Blume–Capel model on the zincblende lattice, with J₁, J₂ and D

The infinite zincblende lattice has sites (0,0,0) of type A and (1,1,1) of type B, repeated with periods (2,2,0), (2,0,2) and (0,2,2), with metric R² = x² + y² + z². Each site has a spin S = 0 or ±1, and H = Σ J SᵢSⱼ + Σ D Sᵢ², counting each pair once, with couplings labelled by symmetry class.

class | R² | example | pairs per site
1 | 3 | (0,0,0) to (1,1,1), A–B | 2
2 | 8 | (0,0,0) to (2,2,0), A–A | 3

Bound the ground-state energy per site, E₀, for (J₁, J₂, D) = (3, 1, 1), (−6, 2, 1) and (1, 1, 1).

With spatial averages Q = ⟨S²⟩ and C = ⟨SᵢSⱼ⟩, the energy per site is E = 2J₁C₁ + 3J₂C₂ + (1/2)DQ_A + (1/2)DQ_B. An inequality that holds in every state of a small cluster can be averaged over all the cluster's symmetry images. That makes it a linear constraint on these moments in any configuration, periodic or not. Below, a, b, c, … are the values on a cluster's sites, in order, and brackets give the classes of their pairs. Each step adds a constraint that the last optimum violates, and minimizes E again. The steps were picked from a wider search, with the final certificate known.

For (3, 1, 1), E = (1/2)Q_A + (1/2)Q_B + 6C₁ + 3C₂. Term by term, E ≥ −9 at the moments (Q_A, Q_B, C₁, C₂) = (0, 0, −1, −1).
On the pair a (0,0,0), b (1,1,1) [types AB; in class 1], b² + ab ≥ 0 in all 3² states, so L₁ = Q_B + C₁ ≥ 0. It was −1 at the last optimum; now linear programming gives E ≥ −17/2 at (0, 1, −1, −1).
On (0,0,0), (2,2,0) [types AA; in class 2], a² + b² + 2ab ≥ 0 in all 3² states, so L₂ = Q_A + C₂ ≥ 0. It was −1; now E ≥ −8 at (1, 1, −1, −1).
On the triangle a (0,0,0), b (2,2,0), c (1,1,1) [types AAB; ac, bc in class 1; ab in 2], ab + ac + bc ≥ −1 in all 3³ states, so L₃ = 1 + 2C₁ + C₂ ≥ 0. It was −2; now E ≥ −11/4 at (0, 1/2, −1/2, 0).
On the sites of L₃, a² + b² + 2c² + 2ab + 3ac + 3bc ≥ 0 in all 3³ states, so L₄ = Q_A + Q_B + 3C₁ + C₂ ≥ 0. It was −1; now E ≥ −5/2 at (1, 0, 0, −1).
On (2,−2,0), (0,0,0), (2,0,2) [types AAA; all pairs in class 2], ab + ac + bc ≥ −1 in all 3³ states, so L₅ = 1 + 3C₂ ≥ 0. It was −2; now E ≥ −7/3 at (1/3, 1, −1/3, −1/3).
On the centred tetrahedron a (0,0,0), b (2,2,0), c (1,1,1), d (2,0,2), e (0,2,2) [types AABAA], add these lines, whose means follow the arrows:
  a² + b² + d² + e² → 4Q_A
  6c² → 6Q_B
  5(ac + bc + cd + ce) → 20C₁
  2(ab + ad + ae + bd + be + de) → 12C₂
Over 3⁵ states the least sum is 0, so L₆ = 2Q_A + 3Q_B + 10C₁ + 6C₂ ≥ 0. It was −5/3; now E ≥ −17/8 at (3/4, 1, −3/4, 1/2).
The certificate is E + 17/8 = 2L₃ + (1/4)L₄ + (1/8)L₆ + (1/8)(1 − Q_B), in which no term is negative. From above, a search of periodic cells suggests S = 0 at (0,0,0); S = +1 at (2,2,0), (2,0,2), (0,2,2); otherwise S = −1, with periods (4,0,0), (0,4,0), (0,0,4) (8-site cell). Per cell SᵢSⱼ sums to −12 over 16 and 12 over 24 pairs, which matches the optimum, so E₀ = −17/8.
Relative to the ordering energy (a uniformly random configuration’s energy minus this one’s), 2/3 + 17/8 = 67/24, the gap went 246%, 228%, 210%, 22%, 13%, 7.5%, 0, and dropping one constraint reopens it to 9.0% (L₃), 4.5% (L₄) or 7.5% (L₆). The simpler choice of S = +1 on type A and S = −1 on type B has moments (1, 1, −1, 1), so the certificate's nonzero term is L₆ = 1, and it lies (1/8)·1 = 1/8 above the lower bound.

For (−6, 2, 1), E = (1/2)Q_A + (1/2)Q_B − 12C₁ + 6C₂. With L₁ to L₆, E ≥ −83/6 at (1/3, 0, 1, −1/3).
On the sites of L₁, b² − ab ≥ 0 in all 3² states, so L₇ = Q_B − C₁ ≥ 0. It was −1; now E ≥ −40/3 at (1/3, 1, 1, −1/3).
On the sites of L₃, ab − ac − bc ≥ −1 in all 3³ states, so L₈ = 1 − 2C₁ + C₂ ≥ 0. It was −4/3; now E ≥ −23/4 at (0, 1/2, 1/2, 0).
On the sites of L₃, a² + b² + 2c² + 2ab − 3ac − 3bc ≥ 0 in all 3³ states, so L₉ = Q_A + Q_B − 3C₁ + C₂ ≥ 0. It was −1; now E ≥ −16/3 at (1/3, 1, 1/3, −1/3).
On the sites of L₆, add:
  a² + b² + d² + e² → 4Q_A
  6c² → 6Q_B
  −5(ac + bc + cd + ce) → −20C₁
  2(ab + ad + ae + bd + be + de) → 12C₂
Over 3⁵ states the least sum is 0, so L₁₀ = 2Q_A + 3Q_B − 10C₁ + 6C₂ ≥ 0. It was −5/3; now E ≥ −41/8 at (3/4, 1, 3/4, 1/2).
The certificate is E + 41/8 = 5L₈ + (1/4)L₉ + (1/8)L₁₀ + (1/8)(1 − Q_B). Take S = 0 at (0,0,0); otherwise S = −1, with periods (4,0,0), (0,4,0), (0,0,4) (8-site cell). Per cell SᵢSⱼ sums to 12 over 16 and 12 over 24 pairs, which matches the optimum, so E₀ = −41/8.
Relative to the ordering energy, 2/3 + 41/8 = 139/24, the gap went 150%, 142%, 11%, 3.6%, 0, and dropping one constraint reopens it to 11% (L₈), 2.2% (L₉) or 3.6% (L₁₀). For general couplings the multipliers are −2J₁ − 3J₂ − D on L₈, (D − 4J₁ − 12J₂)/4 on L₉, (4J₁ + 12J₂ + D)/8 on L₁₀ and (4J₁ + 12J₂ + D)/8 on (1 − Q_B). Varying J₂ alone, the proof holds for 23/12 ≤ J₂ ≤ 25/12. Below 23/12 the structure is beaten by S = +1 everywhere, with moments (1, 1, 1, 1). Above 25/12 it is beaten by S = −1 where x + y − z ≡ 0, 1 mod 8; otherwise S = +1 (4-site cell), with moments (1, 1, 1/2, 0).

For (1, 1, 1), E = (1/2)Q_A + (1/2)Q_B + 2C₁ + 3C₂. With L₁ to L₁₀, E ≥ −2/3 at (1/3, 1, −1/6, −1/3).
On the regular tetrahedron a (0,0,0), b (−2,2,0), c (−2,0,2), d (0,2,2) [types AAAA], add:
  a² + b² + c² + d² → 4Q_A
  2(ab + ac + ad + bc + bd + cd) → 12C₂
Over 3⁴ states the least sum is 0, so L₁₁ = Q_A + 3C₂ ≥ 0. It was −2/3; now E ≥ −3/5 at (1, 1, −3/10, −1/3).
On the sites of L₆, add:
  ac + bc + cd + ce → 4C₁
  ab + ad + ae + bd + be + de → 6C₂
Over 3⁵ states the least sum is −2, so L₁₂ = 1 + 2C₁ + 3C₂ ≥ 0. It was −3/5; now E ≥ −1/2 at (1, 0, 0, −1/3).
The certificate is E + 1/2 = (2/7)L₁ + (1/14)L₆ + (5/14)L₁₁ + (1/2)L₁₂. Take S = −1 where y ≡ 0 mod 4; S = +1 for 2; otherwise S = 0 (4-site cell). Per cell SᵢSⱼ sums to 0 over 8 and −4 over 12 pairs, which matches the optimum, so E₀ = −1/2.
Relative to the ordering energy, 2/3 + 1/2 = 7/6, the gap went 14%, 8.6%, 0, and dropping one constraint reopens it to 8.6% (L₆), 9.5% (L₁₁) or 8.6% (L₁₂). Dropping just L₁ costs nothing. As Q_A = 1 − (6/7)L₁ + (2/7)L₆ + (3/7)L₁₁ − L₁₂, and Q_A ≤ 1 always, any configuration within ε of E₀ has 1 − 3ε ≤ Q_A ≤ 1.

The searches whose results were kept took 0.1 s, with candidate clusters and inequalities already listed.